Error bounds on the dipole moment μ_y of chloroethane

Chloroethane, C₂H₅Cl, has the SMILES CCCl, whose order numbers its heavy atoms. The conformer taken has these (x, y, z) in Å and their images under x → −x: C1 (0, 0.47, 0.65), C2 (0, −0.55, −0.48), Cl3 (0, 0.28, −2.07), H on C1 (0, −0.05, 1.61), H on C1 (0.89, 1.11, 0.60), H on C2 (0.89, −1.18, −0.45). Ĥ is the Coulomb Hamiltonian of 8 electrons (26 more are frozen) in 8 orbitals: 3a″² 12a′² 4a″² 13a′² of Hartree–Fock (RHF) in cc-pVDZ, and the span of their 4 most occupied MP2 natural virtuals. Its rounded integrals define a finite-basis problem, not the continuum one. Energies are in mEh, with totals counted from E(RHF) = −538.159 Eh. The Fock levels are 3a″ −527 (48% on H), 12a′ −505 (42% on Cl3), 4a″ −428, 13a′ −428, 14a′ 403, 5a″ 828, 15a′ 985 and 6a″ 992. Percentages are uncertified weights of orbitals on atoms (all H together) and, below, of vectors in excitations i → a of the RHF determinant (only the largest are listed).

ψ is the lowest of 900 ¹A′ states (in Cs), and A is the dipole moment μ_y, Σqy over all charges q, about the centre of nuclear charge (in D). Operators are projected on these states. Enclose ⟨A⟩ in ψ from the means E, a and standard deviations σ, Δ of Ĥ, A in trial states φ: configuration interaction with at most a given number of unpaired electrons, the seniority. A sharp floor under the second level may be used. Bounds are rounded outwards. Widths are taken from the printed bounds; other table entries, intermediate steps and diagnostics use unrounded values.

As an exception, ratios quoted in the text come from the printed numbers. Bounds on sin θ and the margin after ± are rounded up, and the worst-case cos θ down.

The one-electron matrix of A has the rounded eigenvalues −2.55, −2.17, −1.07, −1.06, −0.34, 0.7, 1.55, 1.67, and the frozen electrons add 2.29. Filling the unrounded ones from either end with 4 pairs gives A₋ = −11.5 ≤ A ≤ A₊ = 9.5. Shell by shell, RHF gives 2.294 (frozen electrons) − 2×1.191 (3a″) + 2×0.082 (12a′) − 2×0.042 (4a″) − 2×0.443 (13a′) ≈ −0.89. The determinant's Δ² = 2×1.58² (4a″ → 6a″) + 2×1.44² (13a′ → 15a′) + 2×1.17² (12a′ → 14a′) + 2×1.03² (4a″ → 5a″) + 2×0.727² (13a′ → 14a′) + 2×0.302² (3a″ → 6a″) + … ≈ 3.92², and its σ² = 310² is 23% 4a″ 13a′ → 15a′ 6a″, 11% 12a′ 4a″ → 14a′ 5a″ and 6.5% 4a″² → 15a′². The second ¹A′ level (98% 13a′ → 14a′), rounded down, is β = 442. A verified Cholesky factorization of Ĥ − β plus a rank-one term proves that only ψ lies below it (this step needs the whole matrix, and is not timed below).

Write ψ = φ cos θ + χ sin θ, with χ ⊥ φ. Any admixture of levels above β adds to the spread of φ's energy, so (Temple, Eckart) tan θ ≤ σ/(β − E), which for seniority 0 is 228.5/(442 + 20.4): at worst, sin θ = 0.4431 and cos θ = 0.8964. If B ⪰ 0 has mean b in φ, Cauchy–Schwarz gives ⟨B⟩ ≥ ⟨ψ|B|φ⟩²/b ≥ (b cos θ − Δ sin θ)²/b for a positive bracket (Weinhold). Here a = −0.90 and Δ = 3.761. For B = A + 11.5 the bracket is 10.60×0.8964 − 3.761×0.4431 = 7.84, so ⟨A⟩ ≥ −11.5 + 7.84²/10.60 ≈ −5.8. For B = 9.5 − A the bracket is 10.40×0.8964 − 3.761×0.4431 = 7.66, so ⟨A⟩ ≤ 9.5 − 7.66²/10.40 ≈ 3.9. Without Δ, the bound a ± (A₊ − A₋) sin θ = −0.90 ± 9.31 is 1.9 times as wide.

The same steps for each trial state, with the milliseconds taken to find it, give:
φ | dimension | ms | E | σ | a | Δ | sin θ ≤ | lower | upper
RHF | 1 | <0.1 | 0.0 | 310 | −0.89 | 3.92 | 0.574 | −7.6 | 5.8
seniority 0 | 70 | 0.4 | −20.4 | 228 | −0.90 | 3.76 | 0.444 | −5.8 | 3.9
seniority 2 | 310 | 4 | −24.8 | 207 | −0.91 | 3.73 | 0.406 | −5.2 | 3.4
seniority 4 | 766 | 34 | −44.9 | 15.5 | −0.92 | 3.55 | 0.0318 | −1.16 | −0.68
seniority 6 | 886 | 50 | −45.0 | 5.24 | −0.92 | 3.55 | 0.0108 | −1.00 | −0.84

Every interval contains the RHF value, −0.893, so the direction of the correlation shift is not decided. ⟨A⟩ is negative, as seniority 4 is the first to prove. The width at seniority 6 is 5.5 times 0.0292, the distance from RHF's −0.8925 to the uncertified true −0.9217.

Diagonalization (uncertified) gives E₀ = −44.98 and ⟨A⟩ = −0.922, and locates the slack. For some of the trial states, the table compares the bound on sin θ that an exact E₀ would allow with the true value, and then shows what the error χ is made of and how much it changes ⟨A⟩:
φ | E − E₀ | Eckart's √((E − E₀)/(β − E₀)) | true sin θ | χ | unsigned cosine of χ and (A − a)φ | linear term, sin 2θ ⟨χ, Aφ⟩ | ⟨A⟩ − a
seniority 0 | 25 | 0.23 | 0.11 | 98% doubles | 0.029 | −0.024 | −0.024
seniority 2 | 20 | 0.21 | 0.099 | 99% doubles | 0.015 | −0.011 | −0.013
seniority 4 | 0.062 | 0.012 | 0.0040 | 88% quadruples | 0.020 | 0.00058 | 0.00057
seniority 6 | 0.0063 | 0.0036 | 0.0012 | 99% quadruples | 0.0013 | 1.1×10⁻⁵ | 1.1×10⁻⁵

At seniority 2, the bound on sin θ is 4.1 times the truth: it allows for an error only 487 above E₀, while the root-mean-square excitation is 2090. For seniority 2, (A − a)φ is 99% singles and χ mainly doubles, and taking the two as parallel overstates the linear term 67-fold.

With seniority 6's sin θ ≤ 0.0108, other observables are bounded too:
observable | range | RHF | a | Δ | lower | upper
spatial extent, Σr² over the 8 active electrons, about the centre of nuclear charge (in a₀²) | [55.9, 91.9] | 86.96 | 86.89 | 3.47 | 86.81 | 86.97
number of promoted electrons, the total occupation of the orbitals that RHF leaves empty | [0, 8] | 0 | 0.044 | 0.295 | 0.037 | 0.052